The Neumann gap of a polyomino of 16 squares

· · · A · B ·
· · · C · D ·
· E F G H I J
· · K L · · ·
· · M · · · ·
N O P · · · ·

With ∂ψ/∂n = 0 on the boundary of these 16 unit squares, the continuum −∇² has λ₁ = 0. Bound λ₂. Where does the comparison with a graph lose?

Bounds are rounded outwards (lower ones down, upper ones up). Widths come from the printed bounds.

Let m be the mean of ψ on a square. Over adjacent pairs, Σ(m − m′)² ≤ ∫|∇ψ|², and the variance within the squares is at most ∫|∇ψ|²/π². Adding the variances between and within them gives 1/λ₂ ≤ 1/a + 1/π², where a is the gap of the squares' graph Laplacian.

Dropping FK leaves a tree. Join every pair of squares by its path. By Cauchy–Schwarz, 16/a is at most the largest total length of the paths through one link.

link | smaller side | sizes | each side's summed distances to it | total length
GL | KLMNOP | 6, 10 | 15, 19 | 6×10 + 10×15 + 6×19 = 324
KL | KMNOP | 5, 11 | 10, 29 | 5×11 + 11×10 + 5×29 = 310
KM | MNOP | 4, 12 | 6, 40 | 4×12 + 12×6 + 4×40 = 280
GH | BDHIJ | 5, 11 | 8, 27 | 5×11 + 11×8 + 5×27 = 278
HI | BDIJ | 4, 12 | 4, 38 | 4×12 + 12×4 + 4×38 = 248
MP | NOP | 3, 13 | 3, 52 | 3×13 + 13×3 + 3×52 = 234
OP | NO | 2, 14 | 1, 65 | 2×14 + 14×1 + 2×65 = 172
DI | BD | 2, 14 | 1, 51 | 2×14 + 14×1 + 2×51 = 144
CG | AC | 2, 14 | 1, 37 | 2×14 + 14×1 + 2×37 = 116
FG | EF | 2, 14 | 1, 37 | 2×14 + 14×1 + 2×37 = 116
NO | N | 1, 15 | 0, 79 | 15 + 79 = 94
BD | B | 1, 15 | 0, 65 | 15 + 65 = 80
IJ | J | 1, 15 | 0, 53 | 15 + 53 = 68
AC | A | 1, 15 | 0, 51 | 15 + 51 = 66
EF | E | 1, 15 | 0, 51 | 15 + 51 = 66

So a ≥ 4/81 and λ₂ ≥ 0.0491. The full Laplacian has the diagonal (1, 1, 2, 2, 1, 3, 4, 2, 3, 1, 3, 2, 2, 1, 2, 2). With 0.0881 taken off it, the pivots are 0.912, 0.912, 0.815, 0.815, 0.912, 1.82, 2.13, 1.44, 0.993, −0.096, 2.48, 2.06, 1.46, 0.912, 0.815, 0.00041. Only J's is negative, so a > 0.0881 and λ₂ ≥ 0.0873. From above, try a bilinear ψ with these corner values:

  ·   ·   ·  −3  −3 −19 −19   ·
  ·   ·   ·  −3  −3 −18 −18   ·
  ·   3   2  −1  −4 −13 −16 −17
  ·   3   3   2  −3 −11 −16 −17
  ·   ·   8   6   2   ·   ·   ·
 23  22  16  14   ·   ·   ·   ·
 23  21  19  17   ·   ·   ·   ·

Summed from A to P, ∫|∇ψ|² = (0 + 6 + 24 + 96 + 4 + 52 + 124 + 448 + 106 + 6 + 136 + 244 + 408 + 16 + 118 + 78)/6 = 311, ∫ψ² = (324 + 12324 + 282 + 9552 + 274 + 106 + 142 + 2386 + 7108 + 9804 + 880 + 232 + 4560 + 17830 + 13744 + 9840)/36 = 2483 and ∫ψ = −1/4. Without its mean, ψ gives λ₂ ≤ 0.126. On triangles of diameter h, Crouzeix–Raviart elements with Liu's correction, and conforming linear ones, give these lower and upper bounds:

h | edges | lower | upper | width/upper | time
1 | 112 | 0.097 | 0.126 | 23% | 10 ms
1/2 | 416 | 0.103 | 0.115 | 10% | 20 ms
1/4 | 1600 | 0.1067 | 0.1111 | 4.0% | 50 ms
1/8 | 6272 | 0.1079 | 0.1097 | 1.6% | 0.3 s (also bounding λ₃ to λ₆)

Test each step on an accurate normalized trial state, of energy 0.1088 (uncertified). Its Σ(m − m′)² is 0.0884, which is 81% of that energy. Its means carry 99.2% of the norm, and their Rayleigh quotient on the graph is 0.0891, against a ≈ 0.0881. The largest jumps in m are 0.13 at GH, 0.13 at KM, 0.12 at HI and 0.10 at MP.